H₄³⁺ as a rectangle, lowest π state: a lower bound from the local energy, built term by term

An electron moves around these fixed nuclei, with positions (x, y, z) in bohr:
  1: charge 1 at (1.4, 1, 0)
  2: charge 1 at (1.4, −1, 0)
  3: charge 1 at (−1.4, 1, 0)
  4: charge 1 at (−1.4, −1, 0)
E is the lowest level that is odd in z. In atomic units, without the constant repulsion between the nuclei, H = −∇²/2 + V, where V is the sum over the nuclei of −(charge)/(distance from the nucleus). The lowest such state is χ = z times a positive function, as it has no nodes beyond those that its symmetry forces. Since ∇²χ = 0, ∇²(χf) = χΔf, where Δf = ∇²f + 2∇χ·∇f/χ.
A variational calculation with many Gaussians gives E ≈ −1.0753 (computed). The task is to prove a lower bound without a basis set.

Terms that are alike share a coefficient, and are written as sums:
  Σ is over all the nuclei
  Σ_K is over the pairs (1, 2) and (3, 4), 2.0 apart
  Σ_L is over the pairs (1, 3) and (2, 4), 2.8 apart
  Σ_M is over the pairs (1, 4) and (2, 3), 3.4 apart
Inside a sum, a is the electron's distance from the first nucleus and b from the second. So |∇a| = 1 and Δa = 4/a, and c = ∇a·∇b is the cosine of the angle between the directions to the two nuclei. Also r² = x² + y² + z².

The local energy of φ = χ exp(−S) is
  W = Hφ/φ = V + ΔS/2 − |∇S|²/2.
For any state ψ of this symmetry, integration by parts gives ⟨ψ|H − W|ψ⟩ = ∫|∇ψ − ψ∇φ/φ|²/2 ≥ 0, so E ≥ inf W (Barta's inequality). Here S must be finite inside the region. It may have cusps, but no kink across a surface, which would add a delta function to W. W is concave in the coefficients of S, so optimizing them is a convex problem with one constraint for each configuration, and only a few constraints are active. Adding a multiple of f to S changes W at the rate Δf/2 − ∇S·∇f. It can raise the best bound by at most its coefficient times the sum of these rates, weighted by the active constraints' Lagrange multipliers. Limits are for ε → 0⁺. Where W diverges, the constraint is that its leading coefficient is not negative, and the rates are those of that coefficient. The rates use the printed coefficients. Multipliers and optimized values are only computed. The multipliers add up to 1, apart from those where W diverges, and negligible ones are left out. “Proved” means that W ≥ the bound was verified for all configurations by interval arithmetic on boxes, with 1/r as a coordinate far away, and with each pole bounded through its coefficient. Proved bounds are rounded down, and the gaps and their percentages come from the bounds and E as printed.

Start with S = α Σ(a), a product of orbitals on all the nuclei. W's poles at the nuclei must not be negative, so α ≥ 1/2. But far away all the ∇a are parallel, so |∇S|² tends to at least 4, and the best bound is only −2. S needs each cusp only near its own nucleus.

Each new term comes from a scan of simple ones, with additive constants sized from the variational calculation. Every candidate in turn is added, with all the coefficients roughly optimized, and one is picked by how close its bound comes to the computed E, with a penalty for a long formula. The other candidates shown are sampled afterwards, favouring those that gain, but leaving out any that beat it or nearly tie. Pairs of the candidates shown are tried too, though some may be skipped. A pair is kept only if it looks clearly better than those tried that include the term picked and have no tiny coefficient. The search also tries dropping a term that it added earlier, or changing any additive constant in it. These tries are reported only when they are adopted.

Round 1. About 130 candidates are tried for a term βf, including these:
  f = Σ_K(ln(1 + ab)), Δf = Σ_K(4a/(b(1 + ab)) + 4b/(a(1 + ab)) + 2c/(1 + ab) − a²/(1 + ab)² − b²/(1 + ab)² − 2abc/(1 + ab)²).
  f = Σ_K(ln(5 + ab)), Δf = Σ_K(4a/(b(5 + ab)) + 4b/(a(5 + ab)) + 2c/(5 + ab) − a²/(5 + ab)² − b²/(5 + ab)² − 2abc/(5 + ab)²).
  f = Σ_M(ab/(2 + a + b)), Δf = Σ_M(4a/(b(2 + a + b)) + 4b/(a(2 + a + b)) + 2c/(2 + a + b) − 2a(3 + c)/(2 + a + b)² − 2b(3 + c)/(2 + a + b)² + 4ab(1 + c)/(2 + a + b)³).
  f = ln(Σ(exp(−0.4a))), for which, with m for the sum, ∇m = Σ((−0.4 exp(−0.4a))∇a), Δm = Σ((0.16 − 1.6/a) exp(−0.4a)) and Δf = Δm/m − |∇m|²/m².
  f = x²/(5 + r²)², Δf = 2/(5 + r²)² − 36x²/(5 + r²)³ + 24r²x²/(5 + r²)⁴.
With all the coefficients optimized again:
  f | best β | bound
  Σ_K(ln(1 + ab)) | 0.69 | −1.265
  Σ_K(ln(5 + ab)) | 0.92 | −1.344
  Σ_M(ab/(2 + a + b)) | 0.71 | −1.156
  ln(Σ(exp(−0.4a))) | −2.3 | −1.096
  x²/(5 + r²)² | no gain (meaning under about 1% of what is left to gain)
Keep ln(Σ(exp(−0.4a))), so that S = α Σ(a) + β ln(Σ(exp(−0.4a))).
With β = −2.3 and α = 0.087, E ≥ −1.097 is proved, which leaves a gap of 0.022 to the computed E.
At the optimum, the active constraints are:
  (1) (1.4, 0, 1.7), 2.0 from nuclei 1 and 2: multiplier 0.96
  (2) (2.5, 1.3, 0), 1.1 from nucleus 1: multiplier 0.04

Round 2. About 120 candidates are tried for a term γf, including these:
  f = Σ(√(10 + a²)), Δf = Σ(5/√(10 + a²) − a²/((10 + a²)√(10 + a²))).
  f = Σ_M(ln(5 + (a − b)²)), Δf = Σ_M(8(a − b)/(a(5 + (a − b)²)) − 8(a − b)/(b(5 + (a − b)²)) + 4(1 − c)/(5 + (a − b)²) + 8(a − b)²(c − 1)/(5 + (a − b)²)²).
  f = Σ_M((a − b)⁴), Δf = Σ_M(16(a − b)³/a − 16(a − b)³/b + 24(1 − c)(a − b)²).
  f = √(10 + r²), Δf = 5/√(10 + r²) − r²/((10 + r²)√(10 + r²)).
  f = Σ_L(ab/(5 + a + b)), Δf = Σ_L(4a/(b(5 + a + b)) + 4b/(a(5 + a + b)) + 2c/(5 + a + b) − 2a(3 + c)/(5 + a + b)² − 2b(3 + c)/(5 + a + b)² + 4ab(1 + c)/(5 + a + b)³).
  f = Σ_L(ln(a² + b²)), Δf = Σ_L(20/(a² + b²) − 4a²/(a² + b²)² − 4b²/(a² + b²)² − 8abc/(a² + b²)²).
  f = Σ_M(ln(5 + ab)), Δf = Σ_M(4a/(b(5 + ab)) + 4b/(a(5 + ab)) + 2c/(5 + ab) − a²/(5 + ab)² − b²/(5 + ab)² − 2abc/(5 + ab)²).
With all the coefficients optimized again:
  f | rates at (1), (2) | weighted sum | best γ | bound
  Σ(√(10 + a²)) | 0.24, −0.65 | 0.20 | 0.088 | −1.0808
  Σ_M(ln(5 + (a − b)²)) | −0.19, −0.65 | −0.21 | no gain
  Σ_M((a − b)⁴) | 26, −200 | 17 | no gain
  √(10 + r²) | 0.056, −0.24 | 0.044 | 0.38 | −1.0829
  Σ_L(ab/(5 + a + b)) | 0.063, 0.049 | 0.062 | 0.21 | −1.0921
  Σ_L(ln(a² + b²)) | −0.19, −0.57 | −0.21 | −0.050 | −1.0897
  Σ_M(ln(5 + ab)) | −0.027, −0.043 | −0.028 | −0.14 | −1.0936
Keep Σ(√(10 + a²)), so that S = α Σ(a) + β ln(Σ(exp(−0.4a))) + γ Σ(√(10 + a²)).
With γ = 0.088, β = −2.6 and α = 0.0034, E ≥ −1.081 is proved, which leaves a gap of 0.0057.
At the optimum, the active constraints are:
  (1) (1.4, 0, 1.3), 1.6 from nuclei 1 and 2: multiplier 0.71
  (2) (0, 0, 3.9), 4.3 from nuclei 1, 2, 3 and 4: multiplier 0.27
  (3) (2.4, 1.2, 0), 1.0 from nucleus 1: multiplier 0.02

Round 3. About 110 candidates are tried for a term δf, including these:
  f = √(1 + r²), Δf = 5/√(1 + r²) − r²/((1 + r²)√(1 + r²)).
  f = y²/(10 + r²)², Δf = 2/(10 + r²)² − 36y²/(10 + r²)³ + 24r²y²/(10 + r²)⁴.
  f = ln(Σ(1/(1 + a)⁴)), for which, with m for the sum, ∇m = Σ((−4/(1 + a)⁵)∇a), Δm = Σ(20/(1 + a)⁶ − 16/(a(1 + a)⁵)) and Δf = Δm/m − |∇m|²/m².
  f = Σ_L(ln(10 + (a − b)²)), Δf = Σ_L(8(a − b)/(a(10 + (a − b)²)) − 8(a − b)/(b(10 + (a − b)²)) + 4(1 − c)/(10 + (a − b)²) + 8(a − b)²(c − 1)/(10 + (a − b)²)²).
  f = Σ_K((a − b)²), Δf = Σ_K(20 − 8a/b − 8b/a − 4c).
With all the coefficients optimized again:
  f | rates at (1), (2), (3) | weighted sum | best δ | bound
  √(1 + r²) | 0.22, −0.68, −0.37 | −0.035 | −0.0074 | −1.0806
  y²/(10 + r²)² | 0.0054, 0.0016, −0.00094 | 0.0042 | 0.88 | −1.0775
  ln(Σ(1/(1 + a)⁴)) | −0.039, 0.61, −0.80 | 0.12 | 0.0033 | −1.0806
  Σ_L(ln(10 + (a − b)²)) | −0.24, 0.086, −0.60 | −0.16 | −0.0066 | −1.0802
  Σ_K((a − b)²) | 1.9, 0.44, −1.7 | 1.4 | 0.0022 | −1.0793
Keep y²/(10 + r²)², so that S = α Σ(a) + β ln(Σ(exp(−0.4a))) + γ Σ(√(10 + a²)) + δy²/(10 + r²)².
With δ = 0.9, γ = 0.0895, β = −2.632 and α = −0.0019, E ≥ −1.0776 is proved, which leaves a gap of 0.0023.
At the optimum, the active constraints are:
  (1) (0.9, 0, 1.2), 1.6 from nuclei 1 and 2: multiplier 0.39
  (2) (0, 0, 3.9), 4.3 from nuclei 1, 2, 3 and 4: multiplier 0.24
  (3) (0, 1.5, 1.5), 2.1 from nuclei 1 and 3: multiplier 0.23
  (4) (2.1, 1.8, 0), 1.1 from nucleus 1: multiplier 0.14

Round 4. About 110 candidates are tried for a term ηf, including these:
  f = y²/(1 + r²), Δf = 2/(1 + r²) − 18y²/(1 + r²)² + 8r²y²/(1 + r²)³.
  f = ln(Σ(1/(2 + a²))), for which, with m for the sum, ∇m = Σ((−2a/(2 + a²)²)∇a), Δm = Σ(8a²/(2 + a²)³ − 10/(2 + a²)²) and Δf = Δm/m − |∇m|²/m².
  f = Σ_M((a − b)⁴).
  f = Σ_L(ln(5 + ab)), Δf = Σ_L(4a/(b(5 + ab)) + 4b/(a(5 + ab)) + 2c/(5 + ab) − a²/(5 + ab)² − b²/(5 + ab)² − 2abc/(5 + ab)²).
  f = Σ(1/(5 + a²)), Δf = Σ(8a²/(5 + a²)³ − 10/(5 + a²)²).
With all the coefficients optimized again:
  f | rates at (1), (2), (3), (4) | weighted sum | best η | bound
  y²/(1 + r²) | 0.31, 0.062, −0.27, −0.20 | 0.046 | 0.0073 | −1.07730
  ln(Σ(1/(2 + a²))) | −0.22, 0.33, 0.064, −0.21 | −0.021 | −0.026 | −1.07709
  Σ_M((a − b)⁴) | 30, 0, 18, −220 | −15 | −0.0000081 | −1.07742
  Σ_L(ln(5 + ab)) | 0.42, −0.53, −0.041, −0.048 | 0.020 | 0.016 | −1.07736
  Σ(1/(5 + a²)) | −0.065, 0.057, 0.020, 0.0034 | −0.0066 | −0.086 | −1.07716
Keep ln(Σ(1/(2 + a²))), so that S = α Σ(a) + β ln(Σ(exp(−0.4a))) + γ Σ(√(10 + a²)) + δy²/(10 + r²)² + η ln(Σ(1/(2 + a²))).
With η = −0.026, δ = 0.86, γ = 0.096, β = −2.565 and α = −0.0032, E ≥ −1.07718 is proved, which leaves a gap of 0.0019.
At the optimum, the active constraints are:
  (1) (0.8, 0, 1.1), 1.6 from nuclei 1 and 2: multiplier 0.41
  (2) (2.4, 2.3, 0), 1.6 from nucleus 1: multiplier 0.27
  (3) (0, 1.7, 1.5), 2.2 from nuclei 1 and 3: multiplier 0.18
  (4) (0, 0, 3.9), 4.3 from nuclei 1, 2, 3 and 4: multiplier 0.14

Round 5. About 110 candidates are tried for a term ζf, including these:
  f = Σ_K(ab/(0.5 + a + b)), Δf = Σ_K(4a/(b(0.5 + a + b)) + 4b/(a(0.5 + a + b)) + 2c/(0.5 + a + b) − 2a(3 + c)/(0.5 + a + b)² − 2b(3 + c)/(0.5 + a + b)² + 4ab(1 + c)/(0.5 + a + b)³).
  f = Σ_K(ln(1 + (a − b)²)), Δf = Σ_K(8(a − b)/(a(1 + (a − b)²)) − 8(a − b)/(b(1 + (a − b)²)) + 4(1 − c)/(1 + (a − b)²) + 8(a − b)²(c − 1)/(1 + (a − b)²)²).
  f = Σ_K((a − b)⁴), Δf = Σ_K(16(a − b)³/a − 16(a − b)³/b + 24(1 − c)(a − b)²).
One more from the sample is left out, because its weighted sum of rates is unreliable.
With all the coefficients optimized again:
  f | rates at (1), (2), (3), (4) | weighted sum | best ζ | bound
  Σ_K(ab/(0.5 + a + b)) | 0.44, −0.43, 0.011, −0.66 | −0.026 | −0.0040 | −1.07701
  Σ_K(ln(1 + (a − b)²)) | 2.1, −0.73, −0.96, 0.44 | 0.55 | 0.00068 | −1.07682
  Σ_K((a − b)⁴) | 0, −10, −0.67, 0 | −2.8 | −0.00012 | −1.07695
Keep Σ_K(ln(1 + (a − b)²)), so that S = α Σ(a) + β ln(Σ(exp(−0.4a))) + γ Σ(√(10 + a²)) + δy²/(10 + r²)² + η ln(Σ(1/(2 + a²))) + ζ Σ_K(ln(1 + (a − b)²)).
With ζ = 0.0007, η = −0.024, δ = 0.72, γ = 0.0953, β = −2.57 and α = −0.003, E ≥ −1.07684 is proved, which leaves a gap of 0.0015.

In all, S = −0.003 Σ(a) − 2.57 ln(Σ(exp(−0.4a))) + 0.0953 Σ(√(10 + a²)) + 0.72y²/(10 + r²)² − 0.024 ln(Σ(1/(2 + a²))) + 0.0007 Σ_K(ln(1 + (a − b)²))
gives E ≥ −1.07684. The gap is 0.14% of the binding energy, −E.